A lower bound worked in full for the methaniminium ion (H₂CNH₂⁺) with C–N at 2.2 Å, (4e, 4o)

The model geometry is planar C2v, with these bond lengths in Å: C–N 1.28; C–H1, C–H2 1.09; N–H3, N–H4 1.02. Angles: H1–C–N 120°, H3–N–C 122°. From there C–N is set to 2.2 Å, the pieces moving rigidly. H is the Coulomb Hamiltonian of 4 electrons in the 4 natural orbitals of a ¹A₁ CASSCF/def2-SVP solution, with 6 inner orbitals (4 a₁, 2 b₂) kept full.

Orbitals (C2v labels; main atomic weights):
1 (a₁): σ(C–N); N 2p 56%, C 2p 25%
2 (b₁): π(C–N); N 2p 58%, C 2p 42%
3 (b₁): π*(C–N); C 2p 58%, N 2p 42%
4 (a₁): σ*(C–N); C 2p 52%, N 2p 23%

With E_pq = Σ_σ a†_pσ a_qσ, and leaving out the constant energy of the nuclei and inner orbitals, H = Σ h_pq E_pq + ½ Σ (pq|rs)(E_pq E_rs − δ_qr E_ps). The integrals below, rounded to whole millihartrees (mEh), define this finite model, whose lower bounds say nothing about the continuum. Those not related to them by permutation symmetry are zero.
h₁₁ = −2209, h₂₂ = −1865, h₃₃ = −1755, h₄₄ = −1835, h₁₄ = 224, h₂₃ = 274
(11|11) = 562, (22|22) = 437, (33|33) = 449, (44|44) = 543, (11|22) = 439, (11|33) = 420, (11|44) = 515, (22|33) = 432, (22|44) = 431, (33|44) = 443
(12|12) = 31, (13|13) = 19, (14|14) = 178, (23|23) = 206, (24|24) = 25, (34|34) = 29
(11|14) = −103, (11|23) = −92, (12|13) = −11, (12|24) = −6, (12|34) = 27, (13|24) = 21, (13|34) = −3, (14|22) = −58, (14|23) = 153, (14|33) = −18, (14|44) = −16, (22|23) = −67, (23|33) = −9, (23|44) = −6, (24|34) = 3

Enclose its lowest singlet energy E by a trial state and a certificate short enough to check.

Energy bounds are rounded outwards (lower ones down, upper ones up), and floors on eigenvalues and the certificate's constant are rounded down. Gaps come from the printed energies.

The determinant Φ with occupations |2200⟩ has E₀ = 2h₁₁ + 2h₂₂ + (11|11) + (22|22) + 4(11|22) − 2(12|12) = −5455. These orthogonal functions have its spin:
E₃₂²Φ/2, with coupling to Φ (23|23) = 206, lies −2h₂₂ + 2h₃₃ − (22|22) + (33|33) − 4(11|22) + 4(11|33) + 2(12|12) − 2(13|13) = 180 above it
E₄₁²Φ/2, with coupling to Φ (14|14) = 178, lies −2h₁₁ + 2h₄₄ − (11|11) + (44|44) − 4(11|22) + 4(22|44) + 2(12|12) − 2(24|24) = 709 above it
E₃₁²E₄₂²Φ/4, with coupling to Φ 0
E₃₂E₄₁Φ, with squared norm 4 and coupling to Φ −2(13|24) + 4(14|23) = 570
On Φ and these, H − E₀ has the lower triangle [0; 206, 180; 178, 0, 709; 0, 178, 206, 981; 570, 558, 558, 570, 3212]. The coefficients 1, −0.55, −0.2, 0.15, −0.06 give E ≤ −5455 − 251.5243/1.3794 ≤ −5637.34. Full CI, which is numerically exact, gives E ≤ −5653.456, so the correlation energy E₀ − E is 198.456 mEh.

On 4 electrons, H is a sum over pairs of K = (h + h′)/3 + v, where h and h′ act on the pair's two electrons and v is their repulsion. A singlet has on average 3 singlet and 3 triplet pairs. Each costs at least K's lowest eigenvalue for its spin (the D condition). The normalized pair 11 has 2×(−2209)/3 + 562 = −910.7, and 12 has (−2209 − 1865)/3 + 439 ± 31. Here are K's blocks, as rounded lower triangles, each with a floor on its eigenvalues that was proved by exact elimination.
Singlet 11, 14, 22, 23, 33, 44: [−910.7; −40.1, −655.0; 31.0, −8.5, −806.3; −15.6, 48.0, 34.4, −568.7; 19.0, −4.2, 206.0, 116.4, −721.0; 178.0, 83.0, 25.0, 4.2, 29.0, −680.3] ≥ −1024.8
Singlet 12, 13, 24, 34: [−888.0; −11.7, −882.3; 10.7, 180.0, −777.3; 174.0, 53.7, 88.3, −724.7] ≥ −1021.7
Triplet 12, 13, 24, 34: [−950.0; 10.3, −920.3; −22.7, −126.0, −827.3; −132.0, −59.7, 82.3, −782.7] ≥ −1026.9
Triplet 14, 23: [−1011.0; 6.0, −980.7] ≥ −1012.2
So E ≥ −3×1024.8 − 3×1026.9 = −6155.1, a gap of 253% of the correlation energy.

Holes give the Q condition. The full shell has the Fock elements F₁₁ = −2209 + 562 + 2×439 − 31 + 2×420 − 19 + 2×515 − 178 = 873, F₂₂ = −1865 + 437 + 2×439 − 31 + 2×432 − 206 + 2×431 − 25 = 914, F₃₃ = −1755 + 449 + 2×420 − 19 + 2×432 − 206 + 2×443 − 29 = 1030, F₄₄ = −1835 + 543 + 2×515 − 178 + 2×431 − 25 + 2×443 − 29 = 1254, F₁₄ = −38 and F₂₃ = 10, and the energy tr(h + F) = −3593. Its 4 holes have −F for h and the same repulsion, and form 3 singlet and 3 triplet pairs.
Singlet 11, 14, 22, 23, 33, 44: [−20.0; −127.8, −16.0; 31.0, −8.5, −172.3; −15.6, 48.0, −99.5, −10.0; 19.0, −4.2, 206.0, −17.4, −237.7; 178.0, −4.7, 25.0, 4.2, 29.0, −293.0] ≥ −421.7
Singlet 12, 13, 24, 34: [−125.7; −106.3, −195.3; −51.3, 180.0, −266.7; 174.0, −8.3, −6.3, −289.3] ≥ −427.8
Triplet 12, 13, 24, 34: [−187.7; −84.3, −233.3; 39.3, −126.0, −316.7; −132.0, 2.3, −12.3, −347.3] ≥ −436.5
Triplet 14, 23: [−372.0; 6.0, −422.0] ≥ −422.8
So E ≥ −3593 − 3×427.8 − 3×436.5 = −6185.9, a gap of 268%.

Subtracting squares first does better. Let γ_pq = ⟨E_pq⟩ and Γ_pq,rs = Σ_στ ⟨a†_pσ a†_qτ a_sτ a_rσ⟩ = Γ_qp,sr = Γ_rs,pq in a real state, so that ⟨H⟩ = Σ h_pq γ_pq + ½ Σ (pr|qs) Γ_pq,rs. ‖B‖² is ⟨B†B⟩ summed over any spin components, P†_pq = a†_p↑a†_q↓ + a†_q↑a†_p↓ (one term if p = q), and T†_pq creates a normalized triplet pair.
s₁ = ‖E₁₄ + 0.77E₂₃ + 0.65E₃₂ + 0.46E₄₁‖² = 0.2116γ₁₁ + 0.4225γ₂₂ + 0.5929γ₃₃ + γ₄₄ + 1.2116Γ₁₄,₄₁ + 1.0154Γ₂₃,₃₂ + 0.92Γ₁₁,₄₄ + 2.0084Γ₁₂,₄₃ + 2.138Γ₁₃,₄₂ + 1.001Γ₂₂,₃₃
s₂ = ‖T†₁₄‖² = 3 − 1.5γ₁₁ − 1.5γ₄₄ + 0.5Γ₁₄,₁₄ − 0.5Γ₁₄,₄₁
s₃ = ‖P†₁₁ + 0.75P†₂₂ − 0.75P†₁₄ + 0.61P†₃₃‖² = 3.0596 − 1.5625γ₁₁ − 0.5625γ₂₂ − 0.3721γ₃₃ − 0.5625γ₄₄ + 1.5γ₁₄ + 0.5Γ₁₁,₁₁ + 0.5625Γ₁₄,₁₄ + 0.5625Γ₁₄,₄₁ + 0.28125Γ₂₂,₂₂ + 0.18605Γ₃₃,₃₃ − 1.5Γ₁₁,₁₄ + 0.75Γ₁₁,₂₂ + 0.61Γ₁₁,₃₃ − 1.125Γ₁₄,₂₂ − 0.915Γ₁₄,₃₃ + 0.4575Γ₂₂,₃₃
s₄ = ‖E₂₃ + 0.88E₃₂ + 0.84E₄₄ + 0.8E₁₄‖² = 0.7744γ₂₂ + γ₃₃ + 1.3456γ₄₄ + 0.64Γ₁₄,₄₁ + 1.7744Γ₂₃,₃₂ + 0.7056Γ₄₄,₄₄ + 1.408Γ₁₂,₄₃ + 1.6Γ₁₃,₄₂ + 1.344Γ₁₄,₄₄ + 1.76Γ₂₂,₃₃ + 3.1584Γ₂₄,₃₄
s₅ = ‖P†₁₃ − 0.95P†₁₂ + 0.52P†₂₄ − 0.22P†₃₄‖² = 4.4426 − 1.9025γ₁₁ − 1.1729γ₂₂ − 1.0484γ₃₃ − 0.3188γ₄₄ + 1.428γ₁₄ + 2.1288γ₂₃ + 0.9025Γ₁₂,₁₂ + 0.9025Γ₁₂,₂₁ + Γ₁₃,₁₃ + Γ₁₃,₃₁ + 0.2704Γ₂₄,₂₄ + 0.2704Γ₂₄,₄₂ + 0.0484Γ₃₄,₃₄ + 0.0484Γ₃₄,₄₃ − 1.9Γ₁₂,₁₃ − 0.988Γ₁₂,₂₄ − 1.9Γ₁₂,₃₁ + 0.418Γ₁₂,₃₄ − 0.988Γ₁₂,₄₂ + 0.418Γ₁₂,₄₃ + 1.04Γ₁₃,₂₄ − 0.44Γ₁₃,₃₄ + 1.04Γ₁₃,₄₂ − 0.44Γ₁₃,₄₃ − 0.2288Γ₂₄,₃₄ − 0.2288Γ₂₄,₄₃
s₆ = ‖E₁₄ + 0.37E₄₁ + 0.36E₃₃ + 0.35E₃₂‖² = 0.1369γ₁₁ + 0.1225γ₂₂ + 0.1296γ₃₃ + γ₄₄ + 0.252γ₂₃ + 1.1369Γ₁₄,₄₁ + 0.1225Γ₂₃,₃₂ + 0.1296Γ₃₃,₃₃ + 0.74Γ₁₁,₄₄ + 0.7Γ₁₂,₄₃ + 0.259Γ₁₃,₄₂ + 0.9864Γ₁₃,₄₃ + 0.252Γ₂₃,₃₃
s₇ = ‖E₁₂ + 0.61E₄₃ + 0.54E₃₄‖² = γ₂₂ + 0.3721γ₃₃ + 0.2916γ₄₄ + Γ₁₂,₂₁ + 0.6637Γ₃₄,₄₃ + 1.22Γ₁₃,₂₄ + 1.08Γ₁₄,₂₃ + 0.6588Γ₃₃,₄₄
s₈ = ‖P†₁₁ − 0.32P†₁₄ + 0.27P†₄₄‖² = 1.2777 − 1.1024γ₁₁ − 0.1753γ₄₄ + 0.8128γ₁₄ + 0.5Γ₁₁,₁₁ + 0.1024Γ₁₄,₁₄ + 0.1024Γ₁₄,₄₁ + 0.03645Γ₄₄,₄₄ − 0.64Γ₁₁,₁₄ + 0.27Γ₁₁,₄₄ − 0.1728Γ₁₄,₄₄
s₉ = ‖P†₂₂ − 0.51P†₂₃ + 0.38P†₃₃‖² = 1.6646 − 1.2601γ₂₂ − 0.4045γ₃₃ + 1.4076γ₂₃ + 0.5Γ₂₂,₂₂ + 0.2601Γ₂₃,₂₃ + 0.2601Γ₂₃,₃₂ + 0.0722Γ₃₃,₃₃ − 1.02Γ₂₂,₂₃ + 0.38Γ₂₂,₃₃ − 0.3876Γ₂₃,₃₃
s₁₀ = ‖E₂₄ + 0.9E₁₂ + 0.82E₁₃ + 0.31E₄₂‖² = 0.9061γ₂₂ + 0.6724γ₃₃ + γ₄₄ + 1.476γ₂₃ + 0.81Γ₁₂,₂₁ + 0.6724Γ₁₃,₃₁ + 1.0961Γ₂₄,₄₂ + 0.558Γ₁₂,₂₄ + 1.476Γ₁₂,₃₁ + 0.5084Γ₁₂,₃₄ + 1.8Γ₁₄,₂₂ + 1.64Γ₁₄,₃₂ + 0.62Γ₂₂,₄₄

In ⟨H⟩ − 91s₁ − 59.2s₂ − 37s₃ − 33s₄ − 21s₅ − 57s₆ − 12.1s₇ − 84.7s₈ − 26s₉ − 11s₁₀, these coefficients change:
constant: −3×59.2 − 3.0596×37 − 4.4426×21 − 1.2777×84.7 − 1.6646×26 ≥ −535.61
γ₁₁: −2209 − 0.2116×91 + 1.5×59.2 + 1.5625×37 + 1.9025×21 − 0.1369×57 + 1.1024×84.7 ≈ −1956.12
γ₂₂: −1865 − 0.4225×91 + 0.5625×37 − 0.7744×33 + 1.1729×21 − 0.1225×57 − 12.1 + 1.2601×26 − 0.9061×11 ≈ −1879.85
γ₃₃: −1755 − 0.5929×91 + 0.3721×37 − 33 + 1.0484×21 − 0.1296×57 − 0.3721×12.1 + 0.4045×26 − 0.6724×11 ≈ −1814.94
γ₄₄: −1835 − 91 + 1.5×59.2 + 0.5625×37 − 1.3456×33 + 0.3188×21 − 57 − 0.2916×12.1 + 0.1753×84.7 − 11 ≈ −1910.78
γ₁₄: 448 − 1.5×37 − 1.428×21 − 0.8128×84.7 ≈ 293.67
γ₂₃: 548 − 2.1288×21 − 0.252×57 − 1.4076×26 − 1.476×11 ≈ 436.1
Γ₁₁,₁₁: 281 − 0.5×37 − 0.5×84.7 = 220.15
Γ₁₂,₁₂: 439 − 0.9025×21 ≈ 420.05
Γ₁₂,₂₁: 31 − 0.9025×21 − 12.1 − 0.81×11 ≈ −8.96
Γ₁₃,₁₃: 420 − 21 = 399
Γ₁₃,₃₁: 19 − 21 − 0.6724×11 ≈ −9.4
Γ₁₄,₁₄: 515 − 0.5×59.2 − 0.5625×37 − 0.1024×84.7 ≈ 455.91
Γ₁₄,₄₁: 178 − 1.2116×91 + 0.5×59.2 − 0.5625×37 − 0.64×33 − 1.1369×57 − 0.1024×84.7 ≈ −18.06
Γ₂₂,₂₂: 218.5 − 0.28125×37 − 0.5×26 ≈ 195.09
Γ₂₃,₂₃: 432 − 0.2601×26 ≈ 425.24
Γ₂₃,₃₂: 206 − 1.0154×91 − 1.7744×33 − 0.1225×57 − 0.2601×26 ≈ 41.3
Γ₂₄,₂₄: 431 − 0.2704×21 ≈ 425.32
Γ₂₄,₄₂: 25 − 0.2704×21 − 1.0961×11 ≈ 7.26
Γ₃₃,₃₃: 224.5 − 0.18605×37 − 0.1296×57 − 0.0722×26 ≈ 208.35
Γ₃₄,₃₄: 443 − 0.0484×21 ≈ 441.98
Γ₃₄,₄₃: 29 − 0.0484×21 − 0.6637×12.1 ≈ 19.95
Γ₄₄,₄₄: 271.5 − 0.7056×33 − 0.03645×84.7 ≈ 245.13
Γ₁₁,₁₄: −206 + 1.5×37 + 0.64×84.7 ≈ −96.29
Γ₁₁,₂₂: 31 − 0.75×37 = 3.25
Γ₁₁,₃₃: 19 − 0.61×37 = −3.57
Γ₁₁,₄₄: 178 − 0.92×91 − 0.74×57 − 0.27×84.7 ≈ 29.23
Γ₁₂,₁₃: −184 + 1.9×21 = −144.1
Γ₁₂,₂₄: −12 + 0.988×21 − 0.558×11 = 2.61
Γ₁₂,₃₁: −22 + 1.9×21 − 1.476×11 ≈ 1.66
Γ₁₂,₃₄: 42 − 0.418×21 − 0.5084×11 ≈ 27.63
Γ₁₂,₄₂: −116 + 0.988×21 ≈ −95.25
Γ₁₂,₄₃: 306 − 2.0084×91 − 1.408×33 − 0.418×21 − 0.7×57 ≈ 28.09
Γ₁₃,₂₄: 54 − 1.04×21 − 1.22×12.1 ≈ 17.4
Γ₁₃,₃₄: −6 + 0.44×21 = 3.24
Γ₁₃,₄₂: 306 − 2.138×91 − 1.6×33 − 1.04×21 − 0.259×57 ≈ 22.04
Γ₁₃,₄₃: −36 + 0.44×21 − 0.9864×57 ≈ −82.98
Γ₁₄,₂₂: −12 + 1.125×37 − 1.8×11 ≈ 9.83
Γ₁₄,₂₃: 54 − 1.08×12.1 ≈ 40.93
Γ₁₄,₃₂: 42 − 1.64×11 = 23.96
Γ₁₄,₃₃: −6 + 0.915×37 ≈ 27.86
Γ₁₄,₄₄: −32 − 1.344×33 + 0.1728×84.7 ≈ −61.72
Γ₂₂,₂₃: −134 + 1.02×26 = −107.48
Γ₂₂,₃₃: 206 − 1.001×91 − 0.4575×37 − 1.76×33 − 0.38×26 ≈ 30.02
Γ₂₂,₄₄: 25 − 0.62×11 = 18.18
Γ₂₃,₃₃: −18 − 0.252×57 + 0.3876×26 ≈ −22.29
Γ₂₄,₃₄: −12 − 3.1584×33 + 0.2288×21 ≈ −111.42
Γ₂₄,₄₃: 6 + 0.2288×21 ≈ 10.8
Γ₃₃,₄₄: 29 − 0.6588×12.1 ≈ 21.03
Sharing each, unrounded, among its equal moments gives new integrals, and a new K.
Singlet 11, 14, 22, 23, 33, 44: [−863.78; 1.13, −851.12; 3.25, 6.95, −863.04; −15.56, 32.45, 26.79, −765.06; −3.57, 19.70, 30.02, 87.03, −793.26; 29.23, 25.58, 18.18, 4.24, 21.03, −783.60] ≥ −876.50
Singlet 12, 13, 24, 34: [−867.57; 1.46, −867.42; 2.62, 19.72, −830.96; 27.86, 9.07, 22.37, −779.97] ≥ −876.49
Triplet 12, 13, 24, 34: [−849.65; −0.20, −848.62; −0.01, −2.32, −845.48; −0.23, −5.83, 11.57, −819.87] ≥ −849.97
Triplet 14, 23: [−814.99; 8.49, −847.66] ≥ −849.74
So E ≥ −535.61 − 3×876.50 − 3×849.97 = −5715.02, a gap of 31%, and with the short trial state −5715.02 ≤ E ≤ −5637.34.

What each square buys, with the weights optimized afresh each time:
square | E ≥ with those up to it | E ≥ with all but it
s₁ | −5906 | −5980
s₂ | −5833.6 | −5780.0
s₃ | −5801.1 | −5746.8
s₄ | −5787.9 | −5771.0
s₅ | −5778.6 | −5752.2
s₆ | −5766.6 | −5757.7
s₇ | −5751.6 | −5736.2
s₈ | −5736.6 | −5745.8
s₉ | −5731.7 | −5736.1
s₁₀ | −5713.4 | −5731.7

A semidefinite program over all squares of aa, a†a† and a†a (DQG) certifies −5664.52 (a gap of 5.6%, in 0.02 s). Adding T1 and T2′, the sums of two squares of cubic operators whose three-electron terms cancel, gives −5655.63 (a gap of 1.1%, in 0.04 s).